Bounds from concavity in the two-orbital Hubbard model on the two-leg ladder at n = 2

Spin-½ electrons move on an infinite one-dimensional lattice with sites A and B in each cell. Each site i also has a second orbital, labelled i′. Each cell's bonds, with the far end's cell offset in brackets, are of two types:
  α (legs): A–A(1), B–B(1), with t = 1, t′ = 0.5
  β (rungs): A–B, with t = 1.5, t′ = 0.75
Each site has three bonds.

  H = Σ_bonds [−t T_ij − t′ T_i′j′] + Σ_sites [(U/2) q_i² + (U₂/2) q_i′² + ε′ q_i′ + U′ q_i q_i′],

with T_ij = Σ_σ (c†_iσ c_jσ + h.c.) and q_i = n_i − 1. Here U = 8, U₂ = 8, ε′ = 2 and U′ = 8. There are n = 2 electrons per site, or 4 per cell, and e is the ground-state energy per site. What do energy bounds at other values of U prove about w = ⟨∂H/∂U⟩ per site, in any ground state at U = 8?

Bounds on e and w are rounded outwards (lower ones down, upper ones up), and a tiny safety margin can shift even round values. Gaps come from the printed numbers.

Here w = 0.5⟨q_i²⟩, averaged over equivalent terms. The ground state at U = 8 is a trial state at any other U, so e(U) ≤ e(8) + (U − 8)w. A lower bound at a larger U therefore limits w from below, and one at a smaller U from above.

Lower bounds come from Anderson's argument. In a symmetry-averaged state equivalent terms have equal means, so one cell of H − μ Σ (q_i + q_i′) has the same mean as any cluster operator h with the same total coefficient for each type of term. That mean is at least the lowest level of h over all particle numbers, or the sum of these if several clusters share h. All sites are equivalent. The coefficients are optimized on the sites A0 B0 (I) and A0 A1 (II), and then on A0 A1 B1 A2, there with T_ij and S_i·S_j allowed on further pairs (S_i the spin at i), in 22 s a point. Sites are named by position, so B1 is site B of cell 1. Upper bounds are from matrix-product states of bond dimension up to 56. The gap between the two is given relative to the energy that the upper bound gains over uncorrelated sites, filled at random so as to minimize just the on-site terms. No gap is given where the gain is under 0.01.

At U = 8, with sites numbered from 1 as listed, the coefficients on two sites, at μ = 0, round to
  h on I = −1.5 T_12 − 0.75 T_1′2′ + 3.43(q_1² + q_2²)/2 + 3.43(q_1′² + q_2′²)/2 + 6.86(q_1 q_1′ + q_2 q_2′)/2 + 1.33(q_1′ + q_2′)/2.
  h on II = −2 T_12 − T_1′2′ + 4.57(q_1² + q_2²)/2 + 4.57(q_1′² + q_2′²)/2 + 9.14(q_1 q_1′ + q_2 q_2′)/2 + 2.67(q_1′ + q_2′)/2.
With 0, 1, 2, … electrons the lowest levels are about 12.39, 5.74, 0.36, −1.94, −2.654, −0.63, 2.87, 8.40, 15.05 on I; 15.61, 6.75, −0.42, −3.03, −3.540, −0.84, 3.82, 11.76, 20.95 on II. The proved minima give e ≥ [−2.6541 − 3.5399]/2 = −3.0970.

At U = 16, the coefficients on two sites, at μ = 0, round to
  h on I = −1.5 T_12 − 0.75 T_1′2′ + 6.86(q_1² + q_2²)/2 + 3.43(q_1′² + q_2′²)/2 + 6.86(q_1 q_1′ + q_2 q_2′)/2 + 1.33(q_1′ + q_2′)/2.
  h on II = −2 T_12 − T_1′2′ + 9.14(q_1² + q_2²)/2 + 4.57(q_1′² + q_2′²)/2 + 9.14(q_1 q_1′ + q_2 q_2′)/2 + 2.67(q_1′ + q_2′)/2.
The levels are about 15.82, 7.46, 0.97, −1.00, −1.783, 0.33, 3.63, 10.12, 18.48 on I; 20.18, 9.04, 0.40, −1.78, −2.378, 0.89, 5.74, 14.38, 25.52 on II. The proved minima give e ≥ [−1.7826 − 2.3781]/2 ≥ −2.0804.

The table's other lower bounds, including all those on 4 sites, come from separate certificates that are not shown. Unless stated otherwise, what follows uses the better lower bound in each row.
U | lower bound, 2 sites | lower bound, 4 sites | upper bound | uncorrelated sites | gap
0 | −6.0001 | −6.0001 | – | – | –
2 | −5.0001 | −5.0001 | – | – | –
4 | −4.1154 | −4.0001 | −3.9999 | −4.0000 | –
6 | −3.5501 | −3.0001 | – | – | –
8 | −3.0970 | −2.0001 | −1.9999 | −2.0000 | –
12 | −2.4689 | −0.9550 | – | – | –
16 | −2.0804 | −0.6928 | −0.5114 | 0 | 35%
24 | −1.6432 | −0.5106 | – | – | –
32 | −1.4080 | −0.4295 | – | – | –

The chords from U = 8 are:
  to 0: w ≤ (−1.9999 + 6.0001)/8 ≤ 0.501
  to 2: w ≤ (−1.9999 + 5.0001)/6 ≤ 0.501
  to 4: w ≤ (−1.9999 + 4.0001)/4 ≤ 0.501
  to 6: w ≤ (−1.9999 + 3.0001)/2 ≤ 0.501
  to 12: w ≥ (−0.9550 + 1.9999)/4 ≥ 0.261
  to 16: w ≥ (−0.6928 + 1.9999)/8 ≥ 0.163
  to 24: w ≥ (−0.5106 + 1.9999)/16 ≥ 0.093
  to 32: w ≥ (−0.4295 + 1.9999)/24 ≥ 0.065
So 0.261 ≤ w ≤ 0.501, from U = 12 and 0. The trial state has 0.500 (uncertified). With two sites the range is 0.024 to 0.501.

At U = 4 the best chords go to 8 and 0: w ≥ (−2.0001 + 3.9999)/4 ≥ 0.499 and w ≤ (−3.9999 + 6.0001)/4 ≤ 0.501, against 0.500 in the trial state.
At U = 16 the best chords go to 32 and 12: w ≥ (−0.4295 + 0.5114)/16 ≥ 0.005 and w ≤ (−0.5114 + 0.9550)/4 ≤ 0.111, against 0.020 in the trial state.
Thus w falls by at least 0.388 from U = 4 to 16. Concavity also fills in the table: e(10) is at least the average of −2.0001 and −0.9550, so at least −1.4776, and at most −1.9999 + 2 × (0.501) ≤ −0.9979.